Sums of squares for the gap of a 4-state chain with a matrix-product ground state

On an infinite chain with the states |0⟩, |1⟩, |2⟩, |3⟩, Ω has amplitudes ⋯A(s₁)A(s₂)⋯, where
A(0) = [[3,2], [1,−2]]
A(1) = [[2,−2], [−2,−1]]
A(2) = [[0,2], [1,1]]
A(3) = [[3,−1], [2,−2]]
In H = Σhᵢ, each h projects 2 adjacent sites on the kernel of their density matrix in Ω. Bound the bulk gap Δ.

All bounds are rounded outwards (lower ones down, upper ones up). The percentage width comes from the printed bounds, as does the factor after “at least”, which is rounded down.

The entries of A(s₁)A(s₂) give the 2-site states that occur in Ω:
(1,1): 11|00⟩ + 2|01⟩ + 2|02⟩ + 13|03⟩ + 4|10⟩ + 8|11⟩ − 2|12⟩ + 2|13⟩ + 2|20⟩ − 4|21⟩ + 2|22⟩ + 4|23⟩ + 8|30⟩ + 8|31⟩ − |32⟩ + 7|33⟩
(1,2): 2|00⟩ − 8|01⟩ + 8|02⟩ − 7|03⟩ + 8|10⟩ − 2|11⟩ + 2|12⟩ + 2|13⟩ − 4|20⟩ − 2|21⟩ + 2|22⟩ − 4|23⟩ + 8|30⟩ − 5|31⟩ + 5|32⟩ − |33⟩
(2,1): |00⟩ + 6|01⟩ − 2|02⟩ − |03⟩ − 7|10⟩ − 2|11⟩ − |12⟩ − 8|13⟩ + 4|20⟩ + |22⟩ + 5|23⟩ + 4|30⟩ + 8|31⟩ − 2|32⟩ + 2|33⟩
(2,2): 6|00⟩ + 3|03⟩ − 2|10⟩ + 5|11⟩ − 5|12⟩ + 4|13⟩ − 3|21⟩ + 3|22⟩ − 3|23⟩ + 8|30⟩ − 2|31⟩ + 2|32⟩ + 2|33⟩
They span 4 of 16 dimensions. Products of length 1 span all 2×2 matrices and 2 sites have exactly 4 zero-energy states. So on any longer stretch those differ only by their end indices, and Ω is the infinite chain's only one. The range of h is the orthogonal complement, spanned by these vectors:
|00⟩ − |01⟩ − |10⟩ + |12⟩ + |23⟩ − |31⟩ − |32⟩
|01⟩ − |02⟩ + |10⟩ − |13⟩ − |20⟩ − |21⟩ − |23⟩
|01⟩ − |03⟩ + |10⟩ − |12⟩ − |21⟩ + |22⟩ − |30⟩ + |33⟩
|00⟩ − |01⟩ − |11⟩ − |12⟩ + |20⟩ − |22⟩ + |23⟩ − |31⟩ − |32⟩
|00⟩ − |02⟩ + |12⟩ − |20⟩ + |21⟩ + |22⟩ − |23⟩ + |31⟩ − |33⟩
2|02⟩ − |10⟩ + |11⟩ − |22⟩ − |32⟩ − |33⟩
|10⟩ + |11⟩ − |12⟩ − |13⟩ + |20⟩ − 2|33⟩
|12⟩ + 2|22⟩ − |23⟩ − 2|32⟩
|02⟩ − |03⟩ + 2|11⟩ − |13⟩ + |20⟩ − |23⟩ − |30⟩ + |33⟩
|00⟩ − |03⟩ − |10⟩ + |12⟩ + |13⟩ − |20⟩ − 2|21⟩ − |30⟩ + |31⟩
|00⟩ + |01⟩ + |03⟩ + 2|12⟩ − |13⟩ + |20⟩ + |21⟩ + |22⟩ − |23⟩ − |31⟩ + |32⟩ − |33⟩
|01⟩ − |02⟩ − |03⟩ + |10⟩ + |11⟩ + |12⟩ + |13⟩ + 2|20⟩ + 2|21⟩ − |22⟩ + |30⟩ + |32⟩

The transfer map E(X) = ΣA(s)XA(s)ᵀ is [[22,−1,−1,13], [5,−14,6,2], [5,6,−14,2], [10,−3,−3,10]] on X₁₁,X₁₂,X₂₁,X₂₂. From (x + 20)(x³ − 24x² − 144x + 786) = 0 its top eigenvalue is λ = 28.13, with left eigenvector L = [[1,−0.08567], [−0.08567,0.6983]] and right R = [[1,0.1659], [0.1659,0.4968]]. The next in modulus is −20, so the correlation length is 2.93.

One site has density matrix [[0.392,0.102,0.070,0.271], [0.102,0.235,−0.091,0.105], [0.070,−0.091,0.082,0.016], [0.271,0.105,0.016,0.291]]. A single mode Σₓe^(ikx)(Oₓ − ⟨O⟩)Ω is orthogonal to Ω, so Δ is at most its energy f/S, where f and S are the Fourier sums over all x of ⟨O₀†HOₓ⟩ and of the connected Cₓ = ⟨O₀†Oₓ⟩. Cₓ and S come from unrounded values. The 9 best distinct bounds from the |s⟩⟨t|, with k the best multiple of π/2 or π/3 for each O:
O | ⟨O⟩ | C₀, C₁, C₂ | f | k | S | Δ ≤
|0⟩⟨0| | 0.392 | 0.238, −0.0195, 0.00586 | 0.342 + 0.0107 cos k | π | 0.293 | 1.14
|0⟩⟨1| | 0.102 | 0.225, −0.0680, 0.0524 | 0.236 − 0.0180 cos k | π | 0.722 | 0.352
|0⟩⟨2| | 0.0701 | 0.0770, −0.0213, 0.0154 | 0.0868 − 0.00633 cos k | π | 0.234 | 0.398
|1⟩⟨0| | 0.102 | 0.382, −0.0680, 0.0524 | 0.440 + 0.0344 cos k | π | 0.879 | 0.462
|1⟩⟨3| | 0.105 | 0.280, −0.0358, 0.0248 | 0.333 + 0.0445 cos k | π | 0.534 | 0.541
|2⟩⟨0| | 0.0701 | 0.387, −0.0213, 0.0154 | 0.619 + 0.0105 cos k | π | 0.545 | 1.12
|3⟩⟨1| | 0.105 | 0.224, −0.0358, 0.0248 | 0.260 − 0.00228 cos k | π | 0.479 | 0.548
|3⟩⟨2| | 0.0155 | 0.0817, −0.0153, 0.0104 | 0.0919 − 0.00606 cos k | π | 0.189 | 0.519
|3⟩⟨3| | 0.291 | 0.206, −0.0369, 0.0113 | 0.2514 − 0.005868 cos k | π | 0.3110 | 0.828
Optimizing a plane wave of one tensor B that replaces the A's on 1, 2, 3, 4 sites (12, 48, 192, 768 parameters, 3 s) gives Δ ≤ 0.0428, 0.0427, 0.0427, 0.0427 at k = π.

Lower bounds. Let εₘ be the least nonzero level of m consecutive terms with open ends. Terms more than 1 apart commute, so their products are ≥ 0, and ‖h‖ ≤ 1. Squaring the block and adding its translates, as Knabe did, then gives Δ ≥ (mεₘ − 1)/(m − 1), which no length below makes positive. More flexibly, a semidefinite program makes Σᵢⱼhᵢhⱼ/(m − |i − j|) − γΣhᵢ/m + Y⊗1 − 1⊗Y ≥ 0 on the block, where Y acts on the excited states of m − 1 terms, within each class of strings that they connect. Over all translates Y cancels and only distant products are missing, so H² ≥ γH and Δ ≥ γ.
m | largest matrix | εₘ ≥ | unknowns in Y | γ | seconds
2 | 64 | 0.4764 | 78 | 0.0339 | 0.06
3 | 256 | 0.2938 | 1830 | 0.0415 | 5

What mattered at m = 3. Each version of that inequality is limited by a worst block state (uncertified), whose products at distance 0, 1, … add up to about the best γ, in units of its energy. With Y = 0 it has 25, 50, 25% of its energy on successive terms, whereas Y forces equal shares.
version | products by distance | γ
Y = 0 | 1.000, −1.060, 0.002 | none
no products beyond distance 1 | 1.0000, −0.9625 | 0.0374
full | 1.0000, −0.9598, 0.0014 | 0.0415

So 0.0415 ≤ Δ ≤ 0.0427, a width of 2.8% of the upper bound. The level ε₃ exceeds Δ by a factor of at least 6.8. A ring of 7 sites has gap 0.114 (uncertified), but these bounds are for the infinite chain.